The vertical singlet–triplet gap of FNS, by partitioning

FNS lies in the yz plane, with z pointing from N to S and F on the +y side. It has F–N = 1.41 Å, N–S = 1.56 Å and ∠FNS = 112°. Ĥ is the Coulomb Hamiltonian of 18 electrons (14 more are frozen) in 11 orbitals: 7a′² 8a′² 9a′² 10a′² 2a″² 11a′² 12a′² 3a″² 13a′² of Hartree–Fock (RHF) in cc-pVDZ, and the lowest 2 of the 3 virtual combinations closest to the STO-3G space. Its rounded integrals define a finite-basis problem, not the continuum one. Energies are in mEh, with totals counted from E(RHF) = −551.275 Eh. The Fock levels are 7a′ −1641 (83% on F), 8a′ −1231 (52% on N), 9a′ −875 (42% on S), 10a′ −715 (73% on F), 2a″ −702 (83% on F), 11a′ −682 (41% on S), 12a′ −540 (49% on N), 3a″ −484 (49% on S), 13a′ −405 (84% on S), 4a″ 56 and 14a′ 317 (55% on N). Percentages are uncertified weights of orbitals on atoms and, below, of vectors in excitations i → a of the RHF determinant (only the largest are listed). The active orbitals are then relaxed to minimize the mean energy of the two states below (CASSCF), and keep their names.

Bound G = E(triplet) − E(singlet) between the lowest states of each spin in these orbitals (labels in Cs), from growing sets of perturbatively selected configurations. Bounds are rounded outwards. Widths are taken from the printed bounds; other table entries, intermediate steps and diagnostics use unrounded values.

As an exception, the bounds on G come from the printed bounds on the two energies. The Ritz bound U is rounded up.

Each set starts from the heaviest configuration in its spin's lowest state, as found by an untimed diagonalization. The kept configurations give a Ritz bound U, with residual r. Replacing Ĥ's block among the others by anything smaller gives a lower bound, as a small Schur complement. Two choices are a flat floor q, and a scaled diagonal U + κ(D − U), with D each configuration's mean energy. The best q and κ are found from that whole block, and proved by Cholesky factorizations. For small r, the scaled bound is usually about U − e₂/κ, where e₂ = Σr²/(D − U) is the second-order correction.

The singlet (642 ¹A′ states) starts from RHF's occupations. Its largest second-order terms are 38.9 (3a″² → 4a″²), 7.71 (2a″ 11a′ → 4a″ 14a′) and 7.23 (11a′² → 14a′²). With a residual norm of 348.68 and q = 94, the flat bound is 49.24 − √(44.76² + 348.68²) ≈ −302.4.
kept | ms | U | ‖r‖ | q | flat bound | e₂ | κ | scaled bound | state that limits κ
1 | 250 | 4.5 | 349 | 94 | −302.4 | 117 | 0.23 | −230.8 | 41% 13a′² → 4a″²
6 | 240 | −39.6 | 298 | 95 | −280.8 | 59.4 | 0.30 | −186.7 | 40% 13a′² → 4a″²
18 | 200 | −68.2 | 224 | 180 | −310.9 | 29.1 | 0.44 | −131.8 | 23% 12a′² → 4a″²
53 | 200 | −88.6 | 129 | 257 | −237.9 | 8.98 | 0.47 | −112.6 | 35% 10a′ 12a′ → 4a″²
131 | 200 | −96.4 | 63.0 | 442 | −177.2 | 1.74 | 0.53 | −100.1 | 12% 12a′² 13a′ → 4a″² 14a′
290 | 430 | −98.05 | 27.7 | 693 | −99.23 | 0.286 | 0.65 | −98.54 | 15% 10a′ 12a′² → 4a″² 14a′
With 131 kept, the scaled bound is 1.7 under the uncertified −98.367, and the flat one 79. Plain U − e₂ is no bound: with 18 kept it gives −97.3, above that −98.367.

The triplet (744 ³A″ states) starts from 13a′ → 4a″. Left outside is a state that is 84% 12a′ → 4a″, too low for a useful κ. With a residual norm of 312.60 and q = 39, the flat bound is 43.48 − √(4.48² + 312.60²) ≈ −269.2.
kept | ms | U | ‖r‖ | q | flat bound | e₂ | κ | scaled bound | state that limits κ
1 | 160 | 48.0 | 313 | 39 | −269.2 | – | – | – | 84% 12a′ → 4a″
5 | 400 | 19.8 | 294 | 203 | −246.9 | 57.7 | 0.35 | −134.0 | 20% 11a′ → 4a″
18 | 320 | −2.8 | 246 | 207 | −228.4 | 35.7 | 0.39 | −100.6 | 21% 12a′ 13a′ → 4a″ 14a′
59 | 260 | −23.3 | 160 | 258 | −240.0 | 14.6 | 0.49 | −66.9 | 36% 3a″ → 14a′
148 | 390 | −34.8 | 92.0 | 344 | −192.6 | 4.16 | 0.55 | −43.8 | 40% 2a″ 3a″ → 4a″ 14a′
336 | 680 | −38.6 | 41.2 | 377 | −52.5 | 0.712 | 0.60 | −40.0 | 48% 2a″ → 14a′
With 148 kept, the scaled bound is 4.4 under the uncertified −39.372, and the flat one 150. Plain U − e₂ is no bound: with 5 kept it gives −37.9, above that −39.372. Ignoring the signs outside the kept 148, as Gershgorin's discs do, would cut κ from 0.55 to −0.85.

Factorizations show that no other symmetry of either spin in this space falls below its bound. Row by row, with the better lower bound, G lies in [−273.7, 278.8], [−94.4, 206.5], [−32.4, 129.0], [21.7, 89.3], [52.6, 65.3] and [58.05, 59.94]. The last is [1.579, 1.632] eV, with a width of 3.2% of the uncertified |G| = 58.99 mEh. In this space the singlet is lower, as row 4 is the first to show.

Varying ∠FNS, with new orbitals and about 45% kept:
∠FNS | singlet | energy | triplet | energy | G
90° | ¹A′, 88% RHF's occupations | [−57.65, −57.22] | ³A″, 85% 13a′ → 4a″ | [−17.41, −16.73] | [39.81, 40.92]
112° | ¹A′, 89% RHF's occupations | [−98.54, −98.05] | ³A″, 86% 13a′ → 4a″ | [−40.0, −38.6] | [58.05, 59.94]
130° | ¹A′, 88% RHF's occupations | [−81.29, −80.75] | ³A″, 85% 13a′ → 4a″ | [−41.3, −39.7] | [39.45, 41.59]
150° | ¹A′, 87% RHF's occupations | [−33.93, −33.19] | ³A″, 85% 13a′ → 4a″ | [−26.6, −25.2] | [6.59, 8.73]
170° | ¹A′, 79% RHF's occupations | [23.0, 24.1] | ³A″, 85% 13a′ → 4a″ | [−0.81, 0.15] | [−24.91, −22.85]

So G is higher at 112° than at any other value shown, and it has opposite signs at 150° and 170°.